Is there a gap in a qubit chain with the move 011 ↔ 110?

Each site of an infinite chain has the states |0⟩, |1⟩, and H = Σhᵢ, where hᵢ acts on 3 consecutive sites as P₁ + 2P₂, with orthogonal projectors on
P₁: 3|011⟩ + 2|110⟩
P₂: the span of |100⟩, |101⟩, |111⟩
Bound Δ, the infimum of the positive spectrum over all finite defects and domain walls between zero-energy states.

All bounds are rounded outwards (lower ones down, upper ones up). The percentage after “at least” comes from the printed bounds, and is rounded down.

The moves conserve the count N(1). Up to period 3, the repeating pattern on which no term acts is 0.

Upper bounds. H maps a finite defect in such patterns only to other shapes and positions of it, and any positive level among these is at least Δ (z is the Bloch phase per step, tried at ±1). A search of hundreds of defects for low levels gave these examples:
- …000 11 000… only hops, in steps of 1. On it 13H = 39 + 6z + 6z⁻¹. At z = −1 this is 27/13.
- …000 1 000… cannot move. On it H = 2.

On 4 sites, h₁+h₂ splits the strings on which it acts into connected classes:
0011 0110 1100: [[9,6,0], [6,13,6], [0,6,30]]/13, characteristic polynomial 169x³ − 676x² + 705x − 162, eigenvalues 0.320, 1.21, 2.47
0100 (and 4 more with this spectrum): 2
0111 1101 (and 1 more with this spectrum): [[35,6], [6,30]]/13, eigenvalues 2, 3
1111: 4

On 5 sites, h₁+h₂+h₃ has these classes:
00011 00110 01100 11000: [[9,6,0,0], [6,13,6,0], [0,6,39,6], [0,0,6,30]]/13, characteristic polynomial 169x⁴ − 1183x³ + 2697x² − 2241x + 486, eigenvalues 0.330, 1.25, 2.12, 3.31
00100 (and 7 more with this spectrum): 2
00111 01101 11001 (and 1 more with this spectrum): [[35,6,0], [6,39,6], [0,6,30]]/13, eigenvalues 2, 33/13, 45/13
01111 11011 11110: [[61,6,0], [6,39,6], [0,6,56]]/13, characteristic polynomial 169x³ − 2028x² + 7907x − 9924, eigenvalues 2.75, 4.41, 4.84
10011 10110 11100: [[35,6,0], [6,39,6], [0,6,56]]/13, characteristic polynomial 169x³ − 1690x² + 5437x − 5628, eigenvalues 2.32, 3.21, 4.47
10100 (and 1 more with this spectrum): 4
10111 11101: [[61,6], [6,56]]/13, eigenvalues 4, 5
11111: 6

Lower bounds. Let εₘ be the least nonzero level of m consecutive terms with open ends. Terms more than 2 apart commute, so their products are ≥ 0, and ‖h‖ ≤ 2. Squaring the block and adding its translates, as Knabe did, then gives Δ ≥ (mεₘ − 2² × 2)/(m − 2), which no length below makes positive. A semidefinite program also finds a γ for which H² − γH splits into positive m-term pieces and positive distant products, so Δ ≥ γ.
m | largest matrix | εₘ ≥ | in the class of | unknowns in the program | γ | seconds
3 | 4 | 0.3295 | 00011 | 18 | 1.99999 | 0.08
4 | 6 | 0.3298 | 000011 | – | not run | 0.02
5 | 10 | 0.3298 | 0000011 | – | not run | 0.04
6 | 15 | 0.3298 | 00000011 | – | not run | 0.07
7 | 21 | 0.3298 | 000000011 | – | not run | 0.1
8 | 35 | 0.3298 | 0000000011 | – | not run | 0.2
9 | 56 | 0.3298 | 00000000011 | – | not run | 0.4

A short certificate, checked exactly, is M = {h₁,h₂} + {h₁,h₃} + ΣᵢΣ_P aᵢ(P) g(P) Pᵢ ≥ 0, where h = Σg(P) P:
projector | g | a₁, a₂, a₃ | g − Σa
P₁ | 1 | −3, 1, 1 | 2
P₂ | 2 | 0, 0, 0 | 2
The anticommutators have total weight 1 at each distance up to 2, as in H², and farther terms commute and have products ≥ 0. So the translates of M add up to at most H² − 2H, and Δ ≥ 2. On each class of connected states on which a term acts, M is
00011 00110 01100 11000: [[117,78,0,0], [78,169,132,36], [0,132,241,102], [0,36,102,52]]/169, characteristic polynomial x(28561x³ − 97851x² + 80895x − 12901), eigenvalues 0, 0.209, 0.955, 2.26
00100 (and 7 more with this spectrum): 0
00111 01101 11001 (and 1 more with this spectrum): [[117,132,36], [132,241,102], [36,102,52]]/169, eigenvalues 0, 49/169, 361/169
01111 11011 11110: [[585,288,36], [288,241,258], [36,258,1612]]/169, eigenvalues 0.293, 4.27, 9.86
10011 10110 11100: [[45,30,0], [30,65,30], [0,30,124]]/13, characteristic polynomial 169x³ − 3042x² + 14765x − 16200, eigenvalues 1.55, 5.82, 10.6
10100 (and 1 more with this spectrum): 8
10111 11101: [[149,30], [30,124]]/13, eigenvalues 8, 13
11111: 16

The certificate meets the last defect's level, so Δ = 2 exactly. The level ε₉ ≤ 0.3299, with ≈0, ≈0, ≈0, ≈0, ≈0, <1, 2, 62, 36% of its energy on successive terms, lies at least 83% below Δ: the ends put it inside the bulk gap.